Bounds on the magnetization of the ionic Hubbard model on a chain with triangles, pentagons and six sites per cell at n = 5/3

Spin-½ electrons move on an infinite one-dimensional lattice with sites A, B, C, D, E and F in each cell. Each cell's bonds, with the far end's cell offset in brackets, are of four types:
  α: A–B
  β: A–D, A–E, B–D, B–E
  γ: C–D, E–F, D–F(1), E–C(1)
  δ: C–F
Coordination numbers are 3 for A, B, C and F, and 4 for D and E.

  H = −Σ_bonds t T_ij + Σ_sites [U d_i + ε n_i],

with T_ij = Σ_σ (c†_iσ c_jσ + h.c.), n_i = n_i↑ + n_i↓ and d_i = n_i↑ n_i↓. Here t = 1 and U = 8; ε = −1 on A and B; ε = 1 on C, D, E and F. There are n = 5/3 electrons per site, or 10 per cell. Let m be twice the total Sᶻ per site, and e(m) the lowest energy per site at that m. How large can m be in a ground state, with and without a field term −b m?

Bounds are rounded outwards (lower ones down, upper ones up), and the lines' intercepts down. Percentages come from the printed numbers.

Lower bounds come from Anderson's argument. In a symmetry-averaged state equivalent terms have equal means, so one cell of H − μ Σ n_i − 2bSᶻ has the same mean as any cluster operator h with the same total coefficient for each type of term. That mean is at least the lowest level of h over all particle numbers, or the sum of these if several clusters share h. The equivalent sites are A ~ B, C ~ F and D ~ E. The coefficients are optimized on the sites A0 B0 C0 D0 (I) and D0 C1 E1 F1 (II), and then on A0 B0 C0 D0 E0 F0 C1 F1, in 5 s a point. Sites are named by position, so B1 is site B of cell 1. Upper bounds are from matrix-product states of bond dimension up to 56. The gap between the two is given relative to the energy 0.602 that the lowest trial state gains over uncorrelated sites, filled at random so as to minimize just the on-site terms. These have energy 5.667.

At m = 1/9, with sites numbered from 1 as listed, the coefficients on four sites, at μ = 10.41 and b = 0.41, round to
  h on I = −T_12 − 4(T_14 + T_24)/2 + 16(d_1 + d_2)/2 − 0.28 d_4 − 22.82(n_1 + n_2)/2 − 1.55 n_4 − 1.64(Sᶻ_1 + Sᶻ_2)/2 + 0.35 Sᶻ_4.
  h on II = −4(T_14 + T_34)/2 − T_24 + 1.09 d_2 + 14.91 d_4 + 16.28(d_1 + d_3)/2 − 1.5 n_2 − 17.32 n_4 − 17.27(n_1 + n_3)/2 − 0.84 Sᶻ_2 − 0.8 Sᶻ_4 − 1.99(Sᶻ_1 + Sᶻ_3)/2.
With 0, 1, 2, … electrons the lowest levels are about 0.00, −13.48, −24.53, −30.53, −33.021, −33.024, −33.024, −33.024, −33.020 on I; 0.00, −18.62, −28.91, −37.41, −40.66, −42.073, −42.070, −42.061, −39.90 on II. The proved minima give e ≥ [−33.0236 − 42.0728 + 10.41 × 10 + 0.41 × 2/3]/6 ≥ 4.879. A separate certificate, not shown, has less rounded coefficients, and its own minima over all particle numbers give 4.881.

At m = 2/9, the coefficients on four sites, at μ = 10.41 and b = 0.41, round to
  h on I = −T_12 − 4(T_14 + T_24)/2 + 16(d_1 + d_2)/2 − 0.28 d_4 − 22.82(n_1 + n_2)/2 − 1.55 n_4 − 1.64(Sᶻ_1 + Sᶻ_2)/2 + 0.35 Sᶻ_4.
  h on II = −4(T_14 + T_34)/2 − T_24 + 1.09 d_2 + 14.91 d_4 + 16.28(d_1 + d_3)/2 − 1.51 n_2 − 17.31 n_4 − 17.27(n_1 + n_3)/2 − 0.84 Sᶻ_2 − 0.8 Sᶻ_4 − 1.99(Sᶻ_1 + Sᶻ_3)/2.
The levels are about 0.00, −13.48, −24.53, −30.53, −33.021, −33.024, −33.024, −33.024, −33.020 on I; 0.00, −18.61, −28.90, −37.40, −40.64, −42.067, −42.069, −42.064, −39.90 on II. The proved minima give e ≥ [−33.0236 − 42.0692 + 10.41 × 10 + 0.41 × 4/3]/6 ≥ 4.925. A separate certificate with less rounded coefficients gives 4.926.

The table's other lower bounds, including all those on 8 sites, come from separate certificates that are not shown. Unless stated otherwise, what follows uses the better lower bound in each row. Full polarization is m = 1/3. Each certificate holds at every m, as a line of slope b below e(m).
m | lower bound, 4 sites | lower bound, 8 sites | upper bound | gap | the better bound's line
0 | 4.851 | 4.988 | 5.065 | 13% | 4.988
1/9 | 4.881 | 4.988 | 5.069 | 13% | 4.988
1/6 | 4.904 | 4.990 | 5.072 | 14% | 4.96 + 0.176m
2/9 | 4.926 | 5.000 | 5.078 | 13% | 4.96 + 0.176m
1/3 | 4.973 | 5.019 | 5.086 | 11% | –
At full polarization any large enough b will do, so no line is listed.

Without a field, no line may lie above a trial energy at the ground state's m. Here the state with m = 0 reaches 5.065, and the table's lines give no useful limit on m. By convexity and spin reversal e(0) is the minimum, so full polarization costs at most 5.086 − 4.988 = 0.098 per site. These bounds do not show that it costs anything.

Convexity also brackets the field that holds a given m between chords (lower limits under 0.01 are left out):
  m = 1/9: b ≤ (5.086 − 4.988)/(2/9) ≤ 0.45
  m = 1/6: b ≤ (5.086 − 4.990)/(1/6) ≤ 0.58
  m = 2/9: b ≤ (5.086 − 5.000)/(1/9) ≤ 0.78